Rabi-coupled bosons on the stacked kagome lattice at filling 1

Each site of the infinite stacked kagome lattice (kagome layers directly above one another) holds any number of bosons a and b, with n = n_a + n_b. A site has 4 in-plane bonds and 2 interlayer bonds.
H = −Σ_in-plane K_ij − ½ Σ_interlayer K_ij + Σ u_i, with K_ij = a_i†a_j + b_i†b_j + h.c. and u = 4n_a(n_a − 1) + 4n_b(n_b − 1) − 4n_a n_b − (a†b + b†a).
Bound e, the lowest energy per site at mean density ⟨n⟩ = 1.

Bounds and percentage ranges are rounded outwards (lower ends down, upper ends up). Gaps and other percentages come from the printed numbers.

Anderson's bound writes H as a sum of overlapping cluster Hamiltonians h, each at least its lowest level. A chemical potential handles the density: replacing u by v = u + 5.3n shifts e by 5.3. Each h conserves N = Σ n, so small N can be diagonalized (levels at or near the minimum are rounded down, to certified floors). For the tail of large N, h is bounded by a sum of one-site floors, since ±K_ij ≤ n_i + n_j, and minimizing over the composition, with a†b + b†a ≤ n, gives u ≥ n² − 5n.
An in-plane bond has h = −K₁₂ + 0.2(v₁ + v₂). On |b, b⟩, |a, b⟩, |a, a⟩, |b², 0⟩, |ab, 0⟩, |a², 0⟩ (symmetrized) it is [2.12, −0.2√2, 0, −2, 0, 0; −0.2√2, 2.12, −0.2√2, 0, −2, 0; 0, −0.2√2, 2.12, 0, 0, −2; −2, 0, 0, 3.72, −0.2√2, 0; 0, −2, 0, −0.2√2, 1.32, −0.2√2; 0, 0, −2, 0, −0.2√2, 3.72]. For N = 0…5 the lowest levels are 0, −0.14, −0.4437, −0.437, −0.413, −0.1, and none is below 0.313 from there to N = 8. For whole n the floor is 0.2n² − 0.94n ≥ n − 4.7 on each end, so h ≥ N − 9.4, which is at least −0.4 from N = 9 on.
An interlayer bond has 1/2 times the h of an in-plane bond.
So e ≥ −5.3 + 2 × (−0.4437) − 0.2219 ≥ −6.410.

Trial states bound e from above. The best Gutzwiller product of one-site states that was found has probabilities P(0), P(1), … ≈ 0.346, 0.379, 0.213, 0.053, 0.008, 0.001, <0.001, … with |⟨a⟩| = 0.68 and |⟨b⟩| = 0.68. From its unrounded amplitudes, on-site energy −1.169 and hopping −4.625 give e ≤ −5.794. Products of clusters of 2 sites, holding 1/4 of the in-plane bonds, give −5.801.

In the table, a cluster's bonds first have equal weights within a class, each with its share of its ends. Then each u, n and bond gets its own weight. The chemical potential is optimized for every entry. Sectors up to the listed N (lower for a row's smaller clusters) are certified one by one, on symmetric states, which hold the lowest level by Perron–Frobenius. Gaps from the reweighted bounds to −5.801 are relative to T = 4.63, the size of the hopping energy in the cluster product.
clusters | sites | N ≤ | states in the largest sector | e ≥ (equal) | e ≥ (reweighted) | gap | seconds
bonds | 2, 2 | 18 | 670 | −6.410 | −6.410 | 13% | 0.5
pairs of adjacent bonds of one class | 3, 3 | 14 | 5916 | −6.099 | −6.099 | 6.4% | 1
triangles + interlayer bonds | 3, 2 | 14 | 2040 | −6.146 | −6.126 | 7.0% | 0.4

For the pairs of adjacent bonds of one class, leaving the weights of n or of u unoptimized gives −6.099 or −6.099. With all weights free, also making equivalent sites agree on every P(n) up to n = 4 gives −6.097. Thus −6.097 ≤ e ≤ −5.801, and the Gutzwiller bound is too high by 0.15% to 6.6% of T.

With the hopping scaled by s, using reweighted triangles + interlayer bonds:
s | e ≥ | Gutzwiller e ≤
1/4 | −2.721 | −2.566
1/2 | −3.774 | −3.557
3/4 | −4.936 | −4.652
5/4 | −7.330 | −6.961
3/2 | −8.544 | −8.146
2 | −10.992 | −10.548
As e is concave in s, the true hopping energy at s = 1 is at least (−10.992 + 5.801)/1 = −5.191 and at most (−5.801 + 2.721)/0.75 < −4.106.